Ground-state bootstrap of an anharmonic well in a magnetic field

A spinless particle of unit mass and charge moves in ℝ³, with ħ = 1, in a uniform field B = 2 along z. H = ½(p − A)² + V, with A = ½B(−y, x, 0) and
  V = 0.5(x² − 1)² + 0.5y² + x²y² + 0.25(z − y)².
Bound the ground energy E₀ on both sides.

Bounds, including those on trial energies, are rounded outwards (lower ones down, upper ones up). Widths, growth factors and percentages come from the printed numbers, and keep two significant digits.

Expanded,
  H = 0.5p_x² + 0.5p_y² + 0.5p_z² − xp_y + yp_x + 0.5x⁴ + x²y² − 0.5x² + 1.25y² − 0.5yz + 0.25z² + 0.5.
Means are averaged over the symmetries x → −x with complex conjugation; (x, y, z) → (−x, −y, −z). The equations of motion are
  i[H, x] = p_x + y
  i[H, y] = p_y − x
  i[H, z] = p_z
  i[H, p_x] = p_y − 2x³ − 2xy² + x
  i[H, p_y] = −p_x − 2x²y − 2.5y + 0.5z
  i[H, p_z] = 0.5y − 0.5z
and stationarity gives
  O = xy: ⟨xp_y⟩ + ⟨yp_x⟩ − ⟨x²⟩ + ⟨y²⟩ = 0
  O = xp_x: ⟨p_x²⟩ + ⟨xp_y⟩ + ⟨yp_x⟩ − 2⟨x⁴⟩ − 2⟨x²y²⟩ + ⟨x²⟩ = 0
  O = yp_y: ⟨p_y²⟩ − ⟨xp_y⟩ − ⟨yp_x⟩ − 2⟨x²y²⟩ − 2.5⟨y²⟩ + 0.5⟨yz⟩ = 0
  O = zp_z: ⟨p_z²⟩ + 0.5⟨yz⟩ − 0.5⟨z²⟩ = 0
No operator lowers the ground energy, so ⟨O†[H, O]⟩ ≥ 0:
  O = x − iy: −⟨xp_y⟩ + ⟨yp_x⟩ + ⟨x²⟩ + ⟨y²⟩ + 1 ≥ 0
  O = p_x + ip_y: −⟨p_x²⟩ − ⟨p_y²⟩ + 2⟨x³p_y⟩ − 2⟨x²yp_x⟩ + 2⟨xy²p_y⟩ − ⟨xp_y⟩ − 2.5⟨yp_x⟩ + 0.5⟨zp_x⟩ + 4⟨x²⟩ + ⟨y²⟩ + 0.75 ≥ 0
  O = p_x − ip_y: ⟨p_x²⟩ + ⟨p_y²⟩ − 2⟨x³p_y⟩ + 2⟨x²yp_x⟩ − 2⟨xy²p_y⟩ + ⟨xp_y⟩ + 2.5⟨yp_x⟩ − 0.5⟨zp_x⟩ + 4⟨x²⟩ + ⟨y²⟩ + 0.75 ≥ 0
  O = p_x − ix: −⟨p_x²⟩ + ⟨xp_y⟩ − ⟨yp_x⟩ − 2⟨x⁴⟩ − 2⟨x²y²⟩ + 4⟨x²⟩ + ⟨y²⟩ ≥ 0
  O = p_z − iz: −⟨p_z²⟩ + 0.5⟨yz⟩ − 0.5⟨z²⟩ + 0.75 ≥ 0
Products of x and p are Weyl-ordered.

The lowest Landau level and V ≥ 0 give E₀ ≥ 1. With mixed moments, H equals 1.5 + x²y² + Σ v†Gv, where the positive pivots of G's Gaussian elimination show that it is a sum of squares:
  v = (x², 1), G = [0.5, −0.5185; −0.5185, 0.576], pivots ≈ 0.50, 0.038
    v†Gv = 0.5x⁴ − 1.037x² + 0.576
  v = (p_z, p_y, ip_x, iz, iy, x), G = [0.5, 0, −0.083, −0.341, 0.168, 0; 0, 0.5, −0.409, 0.085, −0.753, −0.5; −0.083, −0.409, 0.5, 0, 0.5, 0.482; −0.341, 0.085, 0, 0.25, −0.25, −0.078; 0.168, −0.753, 0.5, −0.25, 1.25, 0.71; 0, −0.5, 0.482, −0.078, 0.71, 0.537], pivots ≈ 0.50, 0.50, 0.15, 0.0019, 0.0084, 0.0015
    v†Gv = 0.5p_x² + 0.5p_y² + 0.5p_z² − xp_y + yp_x + 0.537x² + 1.25y² − 0.5yz + 0.25z² − 1.576
So E₀ ≥ 1.5.

By themselves, squares O†O with O above weight 2 add nothing, since their leading terms can't cancel. They count in the rows that impose both ⟨O†O⟩ ≥ 0 and ⟨O†[H, O]⟩ ≥ 0. The weights are 1 for x and y and 2 for z and each momentum. The table has the least and greatest ⟨H⟩ that the constraints allow, for all O up to a weight, from exactly checked semidefinite duals. The width between them is relative to E₀ − min V ≈ 2.05.

constraints | free moments | lower | upper | width | seconds
squares only | 15 | 1.54 | none | — | 0.07
both, weight 2 | 10 | 1.54 | 2.48 | 0.46 | 0.1
both, weight 3 | 34 | 2.0447 | 2.125 | 0.039 | 0.3
both, weight 4 | 64 | 2.050747 | 2.05114 | 1.9×10⁻⁴ | 2
both, weight 5 | 146 | 2.05077334 | 2.0507745 | 5.7×10⁻⁷ | 21

A trial state with 24 oscillator states a mode gives E₀ ≤ 2.05077345. With constraints left out at weight 4, each bound's distance from the opposite end of the best interval, [2.05077334, 2.05077345], grows by the factor in brackets:

restriction | lower | upper
momenta appear in no product | 2.014 (×1400) | 2.34 (×790)
no product of two momenta | 2.05052 (×9.6) | 2.0551 (×12)
no O above weight 2 mixes variables | 2.026 (×940) | 2.127 (×210)
⟨O†[H, O]⟩ ≥ 0 only to weight 3, stationarity kept | 2.0447 (×230) | 2.125 (×200)
⟨O†O⟩ only to weight 3 | 2.04992 (×32) | 2.065 (×39)

With ⟨H⟩ at most the trial state's energy, the constraints bound other means, beside uncertified values.

mean of | certified at weight 4 | an optimum with squares only
L = xp_y − yp_x | [0.06005, 0.06036] | 0.48
x² + y² | [0.71588, 0.71620] | 1.30
x² − y² | [0.18111, 0.18165] | 0.77
(x² + y²)² | [0.95046, 0.95097] | not fixed

The trial states (x + iy)ᵐ exp(−(x² + y²)/4v − z²/2.84) have energies
  m = 0: 0.25/v + 24241/28400 + 0.75v + 2.5v² ≤ 2.131 at v = 0.32
  m = 1: 0.5/v − 4159/28400 + 1.5v + 7.5v² ≤ 2.644 at v = 0.29
At B = 0, weight 4 and a trial state put the ground energy in [1.688887, 1.688950], so the diamagnetic shift is in [0.3618233, 0.3618865]. Keeping the zero-field state adds B²⟨x² + y²⟩/8 ≈ 0.4253, which is 18% above the shift's upper bound. In other fields, at weight 4:

B | E₀ | ⟨xp_y − yp_x⟩
1 | [1.78650, 1.78744] | [0.0247, 0.0259]
3 | [2.42213, 2.42224] | [0.1229, 0.1239]
4 | [2.84984, 2.85016] | [0.2421, 0.2458]